CH₃ torsion in butyronitrile: the A–E splitting

The CH₃ group of butyronitrile (SMILES CCCC#N), with the dihedral C–C–C–C near 180°, turns about its C–C bond. In cm⁻¹, on 2π-periodic functions,

H = −6.11 d²/dφ² + V, V = 1083(1 − cos 3φ)/2 + 2(1 − cos 6φ)/2.

V was fitted to MP2/def2-TZVP energies along a relaxed scan, and F = 6.11 comes from the reduced moment of inertia; the rounded numbers define H.

H mixes the waves exp(imφ) only within a class of m modulo 3. Let E_A and E_E be the lowest levels for m ≡ 0 and m ≡ 1, and bound δ = E_E − E_A. All claims are about this model, not about experiment.

Bounds, including derived ones, are rounded outwards (lower ones down, upper ones up). Widths, ratios and the difference of two Ritz values come from the printed numbers.

With c = cos 3φ, V = 543.5 − 541.5c − 2c² ≥ 0. The positive function exp(bc) has local energy Hψ/ψ = V + 54.99(bc − b²(1 − c²)). At b = 2.1 that is 300.9941 − 426.021c + 240.5059c², least at c = 0.886, so by Barta's inequality both levels are at least 112.33.

In plane waves the diagonal is 6.11m² + 542.5, and m is coupled to m ± 3 by −270.75 and to m ± 6 by −0.5. For E_E keep the 5 waves m = −5, −2, 1, 4, 7, whose diagonal entries are 695.25, 566.94, 548.61, 640.26, 841.89. The lowest eigenvector of this block is about (0.269, 0.562, 0.637, 0.424, 0.162), and gives E_E ≤ 129.6.

Since V ≥ 0 and E_E ≤ 129.6, on the omitted waves H − E_E is at least the diagonal matrix 6.11m² − 129.6, which is 261.44 at m = −8, 481.4 at m = 10, 609.71 at m = −11 and 902.99 at m = 13, and larger beyond. Eliminating them (a Schur complement) therefore takes at most Σₘ H_am H_mb/(6.11m² − 129.6) from the block, as a matrix in a and b. The corners lose 270.75²/261.44 + 0.5²/609.71 = 280.39 at m = −5 and 270.75²/481.4 + 0.5²/902.99 = 152.28 at m = 7; the off-diagonal entries beside them lose 0.518 and 0.281, and the diagonal loses 0.000956 at m = −2 and 0.000519 at m = 4. With 87.8 subtracted from its diagonal, the lowered block has the positive pivots 327.1, 254.1, 171.5, 123.3, 2.5. So E_E ≥ 87.8.

Keeping more waves of least |m| in each class gives (fewer than 3 do not bound δ, and are left out):

waves | E_A | E_E | δ | width/final δ | time
3 | [−1625, 186] | ≤ 190.5 | no bound | – | 5 ms
5 | [102.9, 127.7] | [87.8, 129.6] | [−40, 27] | 1500000 | 20 ms
7 | [118.3, 119.5] | [118.0, 119.8] | [−1.5, 1.5] | 67000 | 30 ms
9 | [118.845, 118.876] | [118.835, 118.894] | [−0.041, 0.049] | 2000 | 50 ms
11 | [118.85414, 118.85465] | [118.8540, 118.8552] | [−0.0007, 0.0011] | 40 | 70 ms
13 | [118.8542551, 118.8542601] | [118.854298, 118.854312] | [3.7×10⁻⁵, 5.7×10⁻⁵] | 0.44 | 100 ms
15 | [118.854256018, 118.854256049] | [118.854300994, 118.854301083] | [4.494×10⁻⁵, 4.507×10⁻⁵] | 0.0029 | 100 ms
17 | [118.85425602291, 118.85425602303] | [118.85430100729, 118.85430100770] | [4.498426×10⁻⁵, 4.498479×10⁻⁵] | 1.2×10⁻⁵ | 200 ms

With 3 waves the omitted floor, 152.75 at |m| = 5, is not above the rounded upper bound 190.5, so E_E has no Schur bound. Barta's bound misses E_A by 6.5, or 140000 times δ, and the Schur bound overtakes it with 7 waves. The two levels' brackets separate with 13 waves. The difference of two Ritz values is no bound: with 11 waves it is 0.00055. For butyronitrile the splitting is 1.3485 to 1.3487 MHz, 7.36×10⁻⁶ of the free rotor's value 6.11 cm⁻¹.

Changing one thing at a time:

change | waves | E_A | δ | lower end/4.498426×10⁻⁵
CD₃ (F = 3.46) | 21 | [90.128, 90.129] | [1.145×10⁻⁷, 1.146×10⁻⁷] | 0.00255
CT₃ (F = 2.58) | 25 | [78.071, 78.072] | [2.559×10⁻⁹, 2.560×10⁻⁹] | 5.69×10⁻⁵
cos 6φ term dropped | 17 | [118.47, 118.48] | [4.56137×10⁻⁵, 4.56142×10⁻⁵] | 1.01
coefficient 1083 lowered to 920 | 17 | [109.31, 109.32] | [0.0001590, 0.0001591] | 3.53
coefficient 1083 raised to 1200 | 17 | [125.26, 125.27] | [1.914×10⁻⁵, 1.915×10⁻⁵] | 0.425

Without the term in cos 6φ H is Mathieu's operator with q = 1083/54.99 ≈ 19.6945. The deep-well formula 329.94·√(2/π)·q^(3/4)·exp(−4√q) gives 4.806×10⁻⁵, which is 1.05 times the certified 4.56137×10⁻⁵.

Gaps and ratios use the printed bounds unless stated. Intermediate decimals and uncertified values are each rounded from full precision. The final splitting is the row with 17 waves.